A parabolic quantum dot with Rashba coupling in a magnetic field

An electron in the continuum plane has H = ½π² + 1.125r² + 0.25(σ_xπ_y − σ_yπ_x) − 0.1σ_z, with π = p + 2(−y, x) for a field B = 4, Pauli matrices σ and ħ = m = e = 1. Enclose E, the lowest level with J = L_z + σ_z/2 = −1/2.

Bounds, including intermediate ones, are rounded outwards (lower ones down, upper ones up). Relative gaps and percentages come from the printed numbers.

The Fock–Darwin frequencies are Ω = √(2.25 + 4) = 2.5 and Ω ± B/2 = 4.5 and 0.5. With n₊ and n₋ circular quanta, L_z = n₊ − n₋ and the energy is 2.5 + 4.5n₊ + ½n₋ − 0.1σ_z. The coupling raises n₊ while turning ↑ to ↓, with the squared element (0.25·4.5)²(n₊ + 1)/2.5 = 0.50625(n₊ + 1), and raises n₋ while turning ↓ to ↑, with 0.00625(n₋ + 1). The sector is a chain with energies aᵢ and bonds bᵢ from i to i + 1:
i | n₊, n₋, spin | aᵢ | bᵢ²
0 | 0, 0, ↓ | 2.6 | 0.00625
1 | 0, 1, ↑ | 2.9 | 0.50625
2 | 1, 1, ↓ | 7.6 | 0.0125
3 | 1, 2, ↑ | 7.9 | 1.0125
4 | 2, 2, ↓ | 12.6 | 0.01875
5 | 2, 3, ↑ | 12.9 | 1.51875

Read as a gauge field, the coupling costs 0.0625, and the diamagnetic inequality gives H ≥ 1.5 − 0.0625 − 0.1 = 1.3375. Completing a square on each mode instead leaves 2.5 − 0.1 − 0.1125 for ↑ and 2.5 + 0.1 − 0.0125 for ↓, so H ≥ 2.2875.

Cutting the chain gives upper bounds. For lower bounds, Cauchy–Schwarz trades each bond b of the tail for shifts −w and −b²/w of its two sites. If the tail then stays above ε, there are at most as many levels below ε as negative pivots dᵢ = aᵢ − ε − bᵢ²/dᵢ₊₁.

Keep 3 sites, with w alternating between 0.0024 and 0.11 from b₂ on. Site 3 becomes 7.9 − 0.11 − 0.0125/0.0024 ≥ 2.5816666, and site 4 becomes 12.6 − 0.0024 − 1.0125/0.11 ≥ 3.3930545. Every two sites these rise by 2.4 and 0.40. At ε = 2.5724442:
  d₂ = 5.0275558 − 0.0024 ≈ 5.0251558
  d₁ = 0.3275558 − 0.50625/5.0251558 ≈ 0.226812655
  d₀ = 0.0275558 − 0.00625/0.226812655 ≈ 0.000000018
With no negative pivots, E ≥ 2.5724442. The plain cut at ε = 2.5724495 has
  d₂ = 5.0275505
  d₁ = 0.3275505 − 0.50625/5.0275505 ≈ 0.22685534
  d₀ = 0.0275505 − 0.00625/0.22685534 ≈ −0.000000097
With one negative pivot, E ≤ 2.5724495.

Keep 4 sites, with w alternating between 0.11 and 0.0019 from b₃ on. Site 4 becomes 12.6 − 0.0019 − 1.0125/0.11 ≥ 3.39355454, and site 5 becomes 12.9 − 0.11 − 0.01875/0.0019 ≥ 2.92157894. Every two sites these rise by 0.40 and 1.7. At ε = 2.57244422:
  d₃ = 5.32755578 − 0.11 ≈ 5.217556
  d₂ = 5.02755578 − 0.0125/5.217556 ≈ 5.025160022
  d₁ = 0.32755578 − 0.50625/5.025160022 ≈ 0.2268127195
  d₀ = 0.02755578 − 0.00625/0.2268127195 ≈ 0.0000000062
With no negative pivots, E ≥ 2.57244422. The plain cut at ε = 2.57244434 has
  d₃ = 5.32755566
  d₂ = 5.02755566 − 0.0125/5.32756 ≈ 5.02520937
  d₁ = 0.32755566 − 0.50625/5.02520937 ≈ 0.226813589
  d₀ = 0.02755566 − 0.00625/0.226813589 ≈ −0.0000000082
With one negative pivot, E ≤ 2.57244434.

In exact arithmetic, with gaps relative to the oscillator energy 2.5:
sites | first w | lower | upper | relative gap | seconds
1 | 0.029 | 2.570 | 2.601 | 0.012 | 0.03
2 | 0.11 | 2.5714 | 2.5805 | 0.0036 | 0.04
3 | 0.0024 | 2.5724442 | 2.5724495 | 2.1e-6 | 0.03
4 | 0.11 | 2.57244422 | 2.57244434 | 4.8e-8 | 0.04

The eigenstate's weights on sites 0 to 3 are about 0.8897, 0.1080, 0.0022 and 9.9e-7 (uncertified). They give ⟨σ_z⟩ ≈ −0.784. Second-order perturbation theory from site 0 gives 2.6 − 0.00625/0.3 ≈ 2.57917, which is above the best upper bound by 0.27% of 2.5.

The lowest level at six values of J:
J | without the coupling | lower | upper
3/2 | 6.9 | 6.69358 | 6.69359
1/2 | 2.4 | 2.29462 | 2.29463
−1/2 | 2.6 | 2.57244 | 2.57245
−3/2 | 3.1 | 3.04994 | 3.04995
−5/2 | 3.6 | 3.53045 | 3.53046
−7/2 | 4.1 | 4.01300 | 4.01301
Of these, J = 1/2 is the lowest. Any other J has n₊ ≥ 2 or n₋ ≥ 4, so its quanta carry at least 2. Completing squares with a share 0.25 of that energy absorbs the coupling, and leaves at least 2.5 + 0.75·2 + min(−0.1 − 0.1125/0.25, 0.1 − 0.0125/0.25) ≥ 3.450, so J = 1/2 is the ground state.